Cutting an acyclic C₁₄H₁₆ dianion into fragments: lower bounds in the Hubbard model

The neutral parent is C₁₄H₁₆, with the SMILES [CH2]C(=C)C(=C)C=C(C=C)C([CH2])=CC=C. Its 14 carbons, numbered in that order, have one π orbital each, and the 13 bonds are 1–2–3, 4–5, 6–7–8–9, 10–11, 12–13–14, 2–4, 4–6, 7–10 and 10–12. The Hamiltonian is H = −t Σ hᵢⱼ + U Σ nᵢ↑nᵢ↓, where hᵢⱼ = Σσ (c†ᵢσ cⱼσ + h.c.) hops along a bond. Here t = 1 and U = 6, so energies are in units of t.

We bound E₀, the lowest energy of this finite lattice model with 16 π electrons, using interacting pieces of at most six atoms.

Bounds are rounded outwards (lower ones down, upper ones up, after a tiny safety margin that can shift even round values). Gaps and percentages come from the printed numbers.

From above, the best determinant found, which breaks spin symmetry with |n↑ − n↓| up to 0.94, gives 5.938 and a matrix-product state of bond dimension 200 gives E₀ ≤ 4.032, with a hopping energy of −11.1. For a lower bound, put xᵢ = nᵢ − 1 and qᵢ = xᵢ²/2. Since Σxᵢ = 2, the on-site terms equal 6Σqᵢ + 6, and any multiple μ(Σxᵢ − 2) can be subtracted. If H is cut into pieces, E₀ is at least the sum of their lowest eigenvalues, each taken over all electron numbers N and spins S (Anderson's bound).

Start with the bonds. Each term is shared equally among those of the 13 pieces that contain it. Here μ = 3, which leaves a constant of 12. Like pieces share a row.

piece | how many | N, S | energy ≥
−h₁₂ + 6q₁ + 2q₂ − 3x₁ − x₂ | 4 | 3, 1/2 | −1.001
−h₂₄ + 2(q₂ + q₄) − (x₂ + x₄) | 2 | 2, 0 | −1.237
−h₄₆ + 2q₄ + 3q₆ − x₄ − (3/2)x₆ | 4 | 2, 0 | −1.125
−h₈₉ + 3q₈ + 6q₉ − (3/2)x₈ − 3x₉ | 2 | 3, 1/2 | −1.001
−h₁₂,₁₃ + 3(q₁₂ + q₁₃) − (3/2)(x₁₂ + x₁₃) | 1 | 2, 0 or 3, 1/2 | −1.001

So E₀ ≥ 12 − 4×1.001 − 2×1.237 − 4×1.125 − 2×1.001 − 1.001 = −1.981. The pieces' ground states disagree: ⟨q₄⟩ is 0.122 in {4, 6} but 0.250 in {4, 5} (the symmetry-averaged trial state has 0.153). Moving a little of a term to the piece where it contributes the higher energy raises the sum.

The next table tunes the shares, then adds a free-electron piece that spans the whole graph (its minimum is −Σ|one-electron levels|), and then lets overlapping pieces trade terms Sᵢ·Sⱼ, xᵢxⱼ and longer hops that cancel in the sum. Each entry has its own tuned μ. A piece that lies inside a larger one is dropped.

pieces | how many | atoms in each | equal | tuned | free piece | trades | gap/hopping energy | seconds
bonds | 13 | 2 | −1.827 | −1.597 | 0.023 | 0.023 | 36% | 0.7
stars (an atom and its neighbours) | 8 | 3–4 | 2.305 | 3.104 | 3.104 | 3.135 | 8.1% | 1.7
connected triples | 16 | 3 | 1.199 | 1.923 | 1.949 | 2.170 | 17% | 3.0
connected sets of four | 21 | 4 | 1.463 | 3.247 | 3.247 | 3.302 | 6.6% | 9.9
bonds with all their neighbours | 7 | 4–6 | 2.455 | 3.559 | 3.559 | 3.669 | 3.3% | 13

For the bonds with all their neighbours, the three steps remove 70%, 0% and 7% of the equal shares' gap.

Here is a whole certificate on the bonds with all their neighbours, with the shares from the column “tuned” rounded. Here μ = 1.96, which leaves a constant of 9.92. A piece's slack is its mean in the trial state less its bound.

piece | copies | N, S | energy ≥ | slack
−(h₁₂ + h₂₃) − 0.87h₂₄ − 0.69h₄₅ − 0.6h₄₆ + 6(q₁ + q₃) + 5.97q₂ + 4.23q₄ + 4.13q₅ + 1.52q₆ − 1.96(x₁ + x₂ + x₃) − 1.31x₄ − 1.3x₅ − 0.37x₆ | 1 | 6, 0 | −1.816 | 0.073
−0.13h₂₄ − 0.31h₄₅ − 0.4h₄₆ − 0.17h₆₇ + 0.03q₂ + 1.77q₄ + 1.87q₅ + 1.99q₆ + 0.29q₇ − 0.65x₄ − 0.66x₅ − 0.73x₆ − 0.12x₇ | 1 | 5, 1/2 | −0.566 | 0.069
0.01(q₆ + q₇) | 1 | 2, 0 or 2, 1 | −0.001 | 0.004
−0.43h₆₇ − 0.76h₇₈ − 0.17h₇,₁₀ − h₈₉ + 1.36q₆ + 2.79q₇ + 5.62q₈ + 6q₉ + 0.22q₁₀ − 0.45x₆ − 0.86x₇ − 1.87x₈ − 1.96x₉ | 1 | 6, 0 | −1.211 | 0.113
−0.4h₆₇ − 0.24h₇₈ − 0.83h₇,₁₀ − h₁₀,₁₁ − 0.71h₁₀,₁₂ + 1.12q₆ + 2.91q₇ + 0.38q₈ + 5.11q₁₀ + 5.97q₁₁ + 1.74q₁₂ − 0.41x₆ − 0.98x₇ − 0.09x₈ − 1.73x₁₀ − 1.95x₁₁ − 0.58x₁₂ | 1 | 7, 1/2 | −1.650 | 0.165
0.02(q₁₀ + q₁₂) + 0.03q₁₁ − 0.01(x₁₀ + x₁₁ + x₁₂) | 1 | tie, 3 to 5 electrons | −0.001 | 0.004
−0.29h₁₀,₁₂ − (h₁₂,₁₃ + h₁₃,₁₄) + 0.65q₁₀ + 4.24q₁₂ + 6(q₁₃ + q₁₄) − 0.22x₁₀ − 1.37x₁₂ − 1.96(x₁₃ + x₁₄) | 1 | 4, 0 | −1.129 | 0.058

So E₀ ≥ 9.92 − 1.816 − 0.566 − 0.001 − 1.211 − 1.650 − 0.001 − 1.129 = 3.546. The slacks add up to 0.486, which is this certificate's gap, and 34% of that lies in the piece on {6, 7, 8, 10, 11, 12}. The best entry in the table of all the cuts gives 3.669 ≤ E₀ ≤ 4.032.